Casimir bounds for Mn₇Fe₄ as an 11-site fragment of the face-centred cubic lattice

Sites 1, 3, 5, 6, 7, 9, 11 are Mn²⁺ (s = 5/2); sites 2, 4, 8, 10 are Fe³⁺ (s = 5/2). H = Σ J Sᵢ·Sⱼ over 22 bonds (model values, cm⁻¹):
J = 20 on 2–3, 2–5, 2–6, 3–8, 4–5, 4–9, 6–10, 7–8, 7–10, 9–10
J = 2 on 3–7, 5–9
J = 1 on 1–3, 1–6, 1–7, 3–6, 5–6, 5–11, 6–7, 6–9, 6–11, 9–11
Bound E₀, the lowest of its 3.6×10⁸ energies, by splitting H into solvable pieces.

Bounds, including those in the coupled state's steps, are rounded outwards (lower ones down, upper ones up). Gaps, the slack and its shares come from the printed numbers.

If H is a sum of pieces, E₀ is at least the sum of their lowest eigenvalues. S(A) sums the spins on the sites A, so S(A)² = Σ s(s+1) + 2Σ Sᵢ·Sⱼ. Two such spins of sizes a and b, coupled to c (written a ⊗ b → c), have S(A)·S(B) = [c(c+1) − a(a+1) − b(b+1)]/2. Images are under the 4 symmetries generated by (1 11)(3 5)(4 8)(7 9) and (2 10)(3 7)(5 9).

Minimizing each bond, E₀ ≥ −10×(5/2)×(5/2 + 1) − 10×20×(5/2)×(5/2 + 1) − 2×2×(5/2)×(5/2 + 1) = −1872.5. That would need S₆·S(1,2,3,5,7,9,10,11) = −8×8.75 = −70, below its minimum −52.5.

A star is a site with some of its neighbours. A linear program shares the couplings among stars:
  S₃·S(1,2,6,7,8) ≥ −(5/2)×(25/2 + 1) = −33.75; likewise S₅·S(2,4,6,9,11), S₇·S(1,3,6,8,10) and S₉·S(4,5,6,10,11)
  S₆·S(1,2,10,11) ≥ −(5/2)×(10 + 1) = −27.5
  19 S₂·S(3,5,6) ≥ −19×(5/2)×(15/2 + 1) = −403.75; likewise S₁₀·S(6,7,9)
  19 S₄·S(5,9) ≥ −19×(5/2)×(5 + 1) = −285; likewise S₈·S(3,7)
Pairs in several pieces get their full J: 19 + 1 = 20 on 2–3, 2–6, 3–8; 2×1 = 2 on 3–7 (and pairs equivalent by symmetry). So E₀ ≥ −4×33.75 − 27.5 − 2×403.75 − 2×285 = −1540. No weights do better: ⟨Sᵢ·Sⱼ⟩ = −6.25 on 1–3, 1–7, 2–6, 3–6, 3–7, 5–6, 5–9, 5–11, 6–7, 6–9, 6–10, 9–11; −7.5 on 1–6, 2–3, 2–5, 3–8, 4–5, 4–9, 6–11, 7–8, 7–10, 9–10 obeys all such inequalities at this energy. But it makes S(1,3,6,7)² = 35 + 2×(−5×6.25 − 7.5) = −42.5, below its minimum 0.

Adding triangles and tetrahedra:
  18 S₂·S(3,5,6) ≥ −18×(5/2)×(15/2 + 1) = −382.5; likewise S₁₀·S(6,7,9)
  S₃·S(1,2,8) ≥ −(5/2)×(15/2 + 1) = −21.25; likewise S₅·S(2,4,11), S₇·S(1,8,10) and S₉·S(4,10,11)
  0.5 S(2,3,6)² ≥ 0.5×(1/2)×(3/2) = 0.375; likewise S(2,5,6)², S(6,7,10)² and S(6,9,10)²
  S(3,7,8)² ≥ (1/2)×(3/2) = 0.75; likewise S(4,5,9)²
  17 S₄·S(5,9) ≥ −17×(5/2)×(5 + 1) = −255; likewise S₈·S(3,7)
  S₆·S(1,11) ≥ −(5/2)×(5 + 1) = −15
Pairs in several pieces get their full J: 18 + 2×1 = 20 on 2–3, 2–6; 17 + 2 + 1 = 20 on 3–8 (and pairs equivalent by symmetry). Subtract the squares' s(s+1) terms, 12×8.75 = 105. So E₀ ≥ −2×382.5 − 4×21.25 + 4×0.375 + 2×0.75 − 2×255 − 15 − 105 = −1477. Bicliques such as S(3,6)·S(1,2,7) gain nothing.

S(A)², S(B)² and S(A)·S(B) commute, so mixed pieces are solvable too, bonded or not:
  S₆·S(1,2,10,11) ≥ −(5/2)×(10 + 1) = −27.5
  19 S₂·S(3,5,6) + 0.5 S(3,5,6)² is least at 5/2 ⊗ 15/2 → 5: 19×(−21.25) + 0.5×63.75 = −371.875 [2 images]
  S₃·S(1,2,8) ≥ −(5/2)×(15/2 + 1) = −21.25; likewise S₅·S(2,4,11), S₇·S(1,8,10) and S₉·S(4,10,11)
  19 S₄·S(5,9) + S(5,9)² is least at 5/2 ⊗ 5 → 5/2: 19×(−15) + 30 = −255 [2 images]
  −S₃·S₅ ≥ −(5/2)×(5/2) = −6.25; likewise S₇·S₉
Pairs in several pieces get their full J: 19 + 1 = 20 on 2–3, 2–6, 3–8; 1 − 1 = 0 on 3–5 (and pairs equivalent by symmetry). Subtract the squares' s(s+1) terms, 7×8.75 = 61.25. So E₀ ≥ −27.5 − 2×371.875 − 4×21.25 − 2×255 − 2×6.25 − 61.25 = −1440.

Any state's mean energy bounds E₀ from above. A collinear state with 3, 5, 6, 7, 9 down frustrates 3–6, 3–7, 5–6, 5–9, 6–7, 6–9 and gives −10×125 − 6×6.25 + 4×6.25 + 2×12.5 = −1237.5. In a coupled state Sᵢ acts as gᵢS(A) (projection theorem), with g = 1 at first. Joining A to B adds the energy K times the product S(A)·S(B), where K = Σ J gᵢgⱼ over the bonds between them:
  Align S(1,11) to 5: g = 1/2.
  Align S(3,5,6) to 15/2: g = 1/3, inner bonds 2×1×6.25 = 12.5.
  Align S(4,10) to 5: g = 1/2.
  S₂ with S(3,5,6), 5/2 ⊗ 15/2 → 5: product (30 − 8.75 − 63.75)/2 = −21.25, K = 3×20×(1/3) = 20, energy −425; g scales by (8.75 − 21.25)/30 = −5/12 and 17/12.
  S(2,3,5,6) with S₇, 5 ⊗ 5/2 → 15/2: product (63.75 − 30 − 8.75)/2 = 12.5, K = 2×(17/36) + 1×(17/36) = 17/12, energy 425/24; g scales by (30 + 12.5)/63.75 = 2/3 and 1/3.
  S(2,3,5,6,7) with S₈, 15/2 ⊗ 5/2 → 5: product (30 − 63.75 − 8.75)/2 = −21.25, K = 20×(17/54) + 20×(1/3) = 350/27, energy −14875/54; g scales by (63.75 − 21.25)/30 = 17/12 and −5/12.
  S(2,3,5,6,7,8) with S₉, 5 ⊗ 5/2 → 15/2: product (63.75 − 30 − 8.75)/2 = 12.5, K = 2×(289/648) + 1×(289/648) = 289/216, energy 7225/432; g scales by (30 + 12.5)/63.75 = 2/3 and 1/3.
  S(2,3,5…9) with S(4,10), 15/2 ⊗ 5 → 5/2: product (8.75 − 63.75 − 30)/2 = −42.5, K = 2×20×(289/972)×(1/2) + 20×(17/54)×(1/2) + 2×20×(1/3)×(1/2) = 3830/243, energy < −669.85; g scales by (63.75 − 42.5)/8.75 = 17/7 and −10/7.
  S(1,11) with S(2…10), 5 ⊗ 5/2 → 5/2: product (8.75 − 30 − 8.75)/2 = −15, K = 4×1×(1/2)×(4913/6804) + 1×(1/2)×(289/378) + 1×(1/2)×(17/21) > 2.2311, energy < −33.46.
So E₀ ≤ 12.5 − 425 + 425/24 − 14875/54 + 7225/432 − 669.85 − 33.46 < −1356.8, with S = 5/2.

method | certified E₀ | relative gap to −1401.0
22 bonds | ≥ −1872.5 | 34%
+ 369 stars | ≥ −1540.0 | 9.9%
+ 16 triangles and tetrahedra | ≥ −1477.0 | 5.4%
+ 26 bicliques | ≥ −1477.0 | 5.4%
11 pieces as above | ≥ −1440.0 | 2.8%
SDP, ⟨O†O⟩ ≥ 0 for O linear in the spins (20 moments, <0.1 s) | ≥ −1732.6 | 24%
SDP, O quadratic (456 moments, 0.5 s) | ≥ −1403.9 | 0.21%
collinear | ≤ −1237.5 | 12%
coupled | ≤ −1356.8 | 3.2%
matrix-product state (80 multiplets kept, S = 5/2, 6 s) | ≤ −1401.0 | 0

Uncertified ⟨Sᵢ·Sⱼ⟩, averaged over images, in the matrix-product state (coupled state in brackets): −5.95 (−5.66) on 1–3, −6.11 (−5.42) on 1–6, −6.88 (−6.98) on 2–3, −6.96 (−6.70) on 2–6, 5.89 (5.99) on 3–6, 5.97 (5.74) on 3–7, −7.29 (−6.79) on 3–8. The last split's slack, −1401 + 1440 = 39, divides among its pieces by how far their means in that state (from unrounded correlations) exceed their minima:
piece | mean | minimum | share with images
19 S₂·S(3,5,6) + 0.5 S(3,5,6)² | −363.16 | −371.875 | 45%
19 S₄·S(5,9) + S(5,9)² | −247.7 | −255 | 37%
S₃·S(1,2,8) | −20.12 | −21.25 | 12%
S₆·S(1,2,10,11) | −26.1 | −27.5 | 4%
−S₃·S₅ | −5.73 | −6.25 | 3%
Rounding makes the shares total 101%.